Proving the ground-state spin of a seven-site cluster with 13 bonds as the repulsion varies

The seven sites have one orbital each, and the 13 bonds are 1–2–3–4–5–6, 1–3, 1–4, 1–5, 1–6, 1–7, 2–5, 2–7 and 3–6. The Hamiltonian is H = −t Σ hᵢⱼ + U Σ nᵢ↑nᵢ↓ + V Σ (nᵢ − 1)(nⱼ − 1), where hᵢⱼ = Σσ (c†ᵢσ cⱼσ + h.c.) hops along a bond. Here t = 1 and V = 3 on the bonds, so energies are in units of t.

E(S) is the finite model's lowest energy with five electrons and total spin S. Which spin is lowest at each point of 12 ≤ U ≤ 24?

Lower bounds are rounded down, intervals where the spin is proved are rounded inwards, and those that contain a crossing outwards. Percentages come from the printed intervals.

The one-electron levels are −3.970, −0.820, 0 (twice), 0.577, 1.684 and 2.529, so five free electrons leave an open shell, with one in the two orbitals at 0. Values on a grid prove nothing in between, but each E is a minimum of functions linear in U, and so is concave. It therefore lies above the chord through any two lower bounds, between their points, and below the straight line ⟨H(U)⟩ of any one trial state, whose slope is that state's number of doubly occupied sites. The lower bounds below come from verified Cholesky factorizations (the numbers of multiplets are 490 for S = 1/2 and 224 for S = 3/2; 0.2 s in all), and the lines from the lowest state at each point, rounded upwards.

U | E(1/2) ≥ | line above E(1/2) | E(3/2) ≥ | line above E(3/2) | other spins ≥
12 | −5.1113 | −7.7391 + 0.219U | −4.8537 | −6.2119 + 0.1132U | −2.9827
16 | −4.5274 | −6.1028 + 0.0985U | −4.5056 | −5.5703 + 0.0666U | −2.9827
16.8 | −4.4532 | −5.9192 + 0.0873U | −4.4548 | −5.4724 + 0.0606U | −2.9827
18 | −4.3569 | −5.6875 + 0.074U | −4.3868 | −5.34 + 0.053U | −2.9827
24 | −4.0374 | −4.9612 + 0.0385U | −4.1479 | −4.8645 + 0.0299U | −2.9827

The lines above E(3/2) from U = 18 and 24 meet at U ≈ 20.584, at a height of −4.2490. The nearest rival chord, under E(1/2), is at −4.2193 there and clears both ends too, so S = 3/2 on that whole interval. Between U = 16 and 16.8, the chord under E(3/2) minus the line −6.1028 + 0.0985U above E(1/2) goes from 0.0212 to −0.0068, which gives S = 1/2 from 16 up to 16.605. Between U = 16.8 and 16, the chord under E(1/2) minus the line −5.4724 + 0.0606U above E(3/2) goes from 0.00112 to −0.0246, which gives S = 3/2 from 16.8 down to 16.77. The points were chosen one at a time, each near the middle of a long stretch that was still open. Using every interval's chords and the lines from its two ends, they decide this much:

point added | proved | share of the range left open
12 and 24 | S = 1/2 on (12, 13.6); S = 3/2 on (22.17, 24) | 71%
16 | S = 1/2 on (12, 16.39); S = 3/2 on (20.51, 24) | 34%
18 | S = 1/2 on (12, 16.54); S = 3/2 on (17.1, 24) | 4.7%
16.8 | S = 1/2 on (12, 16.7); S = 3/2 on (16.77, 24) | 0.58%

The doublet and the quartet cross somewhere in 16.70 ≤ U ≤ 16.77. At U = 16.8 their lines' slopes are 0.0873 and 0.0606, so raising U favours the quartet.